A particle in a polyiamond of 38 triangles

·· ▲A ·· ▲B ·· ▲C ▼D ▲E ▼F ▲G ▼H ▲I ▼J ▲K
·· ▼L ▲M ▼N ▲O ▼P ▲Q ▼R ▲S ▼T ▲U ▼V ·· ··
▼W ▲X ▼Y ▲Z ▼a ▲b ▼c ▲d ▼e ▲f ▼g ·· ·· ··
·· ·· ·· ▼h ▲i ▼j ·· ▼k ·· ▼l ·· ·· ·· ··

These equilateral triangles of side 1 are joined along their common edges. Bound the lowest eigenvalue λ₁ of the continuum −∇² with hard walls. Which corners limit the accuracy?

Bounds are rounded outwards (lower ones down, upper ones up), and the tabulated levels μ are rounded down. Gaps come from the printed bounds.

The area is 19√3/2, so Faber–Krahn gives λ₁ ≥ 1.104. Along the three lattice directions, chord lengths ℓ are at most (6, 4, 4) in R, S, Z, e and f; (5, 4, 4) in D and E; (6, 4, 3) in M, O, P, Q, T, U, Y, a, b, c, d and g. Each chord costs at least π²/ℓ², |∇ψ|² is 2/3 of the three squared derivatives' sum, and no triangle, listed or not, has a smaller Σ1/ℓ² than the first, so λ₁ ≥ (2π²/3)(1/36 + 1/16 + 1/16) ≥ 1.005.

Crouzeix–Raviart functions are linear on each triangle and match only at edge midpoints. Their lowest level μ obeys μu = 16u − 4s, where s sums u over the other edges of an edge's two triangles. By Collatz–Wielandt, the largest s/u for any positive u on the 45 inner edges bounds μ from below:

edge | u | s | s/u ≤
AL | 7 | 24 | 3.429
BN | 29 | 42 + 61 = 103 | 3.552
CD | 25 | 52 + 38 = 90 | 3.600
CP | 52 | 25 + 76 + 87 = 188 | 3.616
DE | 38 | 25 + 40 + 72 = 137 | 3.606
EF | 40 | 38 + 72 + 33 = 143 | 3.575
ER | 72 | 38 + 40 + 94 + 89 = 261 | 3.625
FG | 33 | 40 + 27 + 51 = 118 | 3.576
GH | 27 | 33 + 51 + 14 = 98 | 3.630
GT | 51 | 33 + 27 + 75 + 50 = 185 | 3.628
HI | 14 | 27 + 9 + 14 = 50 | 3.572
IJ | 9 | 14 + 14 + 3 = 31 | 3.445
IV | 14 | 14 + 9 + 26 = 49 | 3.500
JK | 3 | 9 | 3.000
LM | 24 | 7 + 42 + 37 = 86 | 3.584
MN | 42 | 29 + 24 + 37 + 61 = 151 | 3.596
MY | 37 | 24 + 42 + 24 + 43 = 133 | 3.595
NO | 61 | 29 + 42 + 76 + 75 = 222 | 3.640
OP | 76 | 52 + 61 + 75 + 87 = 275 | 3.619
Oa | 75 | 61 + 76 + 62 + 73 = 272 | 3.627
PQ | 87 | 52 + 76 + 94 + 94 = 316 | 3.633
QR | 94 | 72 + 87 + 94 + 89 = 342 | 3.639
Qc | 94 | 87 + 94 + 81 + 80 = 342 | 3.639
RS | 89 | 72 + 94 + 75 + 81 = 322 | 3.618
ST | 75 | 51 + 89 + 81 + 50 = 271 | 3.614
Se | 81 | 89 + 75 + 72 + 58 = 294 | 3.630
TU | 50 | 51 + 75 + 26 + 30 = 182 | 3.640
UV | 26 | 14 + 50 + 30 = 94 | 3.616
Ug | 30 | 50 + 26 + 32 = 108 | 3.600
WX | 7 | 24 | 3.429
XY | 24 | 37 + 7 + 43 = 87 | 3.625
YZ | 43 | 37 + 24 + 62 + 33 = 156 | 3.628
Za | 62 | 75 + 43 + 33 + 73 = 224 | 3.613
Zh | 33 | 43 + 62 + 14 = 119 | 3.607
ab | 73 | 75 + 62 + 81 + 47 = 265 | 3.631
bc | 81 | 94 + 73 + 47 + 80 = 294 | 3.630
bj | 47 | 73 + 81 + 17 = 171 | 3.639
cd | 80 | 94 + 81 + 72 + 42 = 289 | 3.613
de | 72 | 81 + 80 + 42 + 58 = 261 | 3.625
dk | 42 | 80 + 72 = 152 | 3.620
ef | 58 | 81 + 72 + 32 + 25 = 210 | 3.621
fg | 32 | 30 + 58 + 25 = 113 | 3.532
fl | 25 | 58 + 32 = 90 | 3.600
hi | 14 | 33 + 17 = 50 | 3.572
ij | 17 | 47 + 14 = 61 | 3.589

So μ ≥ 16 − 4×91/25 = 36/25, from TU. Liu's bound 1/λ₁ ≤ 1/μ + (0.1893h)² allows for what such functions miss on triangles of side h. With h = 1 it gives λ₁ ≥ 1.369. From above, take a continuous piecewise linear ψ with these values on the lattice with h = 1/2, where dots lie on the wall:

         ·       ·       ·   ·   ·   ·   ·   ·   ·   ·   ·
       ·   ·   ·   ·   ·   6   9  10   9   6   4   1   0   ·
     ·   0   ·   2   ·   9  15  17  16  13   9   4   ·   ·   ·
       ·   2   4   7  11  17  20  20  17  12   6   ·
 ·   ·   ·   4   8  12  15  18  19  17  13   7   ·
   ·   0   2   5   9  12  12  12  12  10   6   ·
     ·   ·   ·   4   7   6   ·   5   ·   3   ·
               ·   3   3   ·   ·   ·   ·   ·
                 ·   ·   ·       ·       ·

With Σψ² = 5836 and Σψψ′ = 15436 over neighbouring pairs, λ₁ ≤ 32(17508 − 15436)/(17508 + 15436) ≤ 2.013. On finer meshes, the same two methods give:

h | edges | μ | lower | upper | gap/upper | time
1/2 | 204 | 1.7009 | 1.675 | 2.002 | 16% | 20 ms
1/4 | 864 | 1.7775 | 1.770 | 1.894 | 6.5% | 30 ms
1/8 | 3552 | 1.808 | 1.806 | 1.856 | 2.7% | 0.1 s
1/16 | 14400 | 1.8216 | 1.821 | 1.842 | 1.1% | 1.3 s (also bounding λ₂ to λ₅)

The finest mesh also proves λ₂ ≥ ρ = 2.94. For a normalized trial state u of energy Λ < ρ and a field σ with div σ = −Λu, let η² = ∫|σ − ∇u|². Lehmann–Goerisch gives 1/λ₁ ≤ 1/Λ + ρη²/(Λ²(ρ − Λ)).

degree | triangles | η² | lower | upper Λ | gap/upper | time
2 | 152 | 0.038 | 1.760 | 1.858 | 5.3% | 20 ms
4 | 152 | 0.010 | 1.811 | 1.838 | 1.5% | 30 ms
2 | 308, graded | 0.0050 | 1.822 | 1.836 | 0.76% | 20 ms
4 | 464, graded | 4.6×10⁻⁵ | 1.83115 | 1.83128 | 0.0071% | 0.1 s

At a corner of angle θ, ψ grows as r to the power 180°/θ. With degree 4 and no grading, the small triangles that touch singular corners hold these shares of η²:

corner shared by | angle | exponent | share
bcdjk | 300° | 3/5 | 39.4%
BCNOP | 300° | 3/5 | 27.0%
defkl | 300° | 3/5 | 26.3%
ABLMN | 300° | 3/5 | 3.0%
LMWXY | 300° | 3/5 | 2.5%
XYZh | 240° | 3/4 | 1.1%
IJKV | 240° | 3/4 | 0.2%
the other six together | – | – | 0.1%

The rest of the mesh holds 0.4%.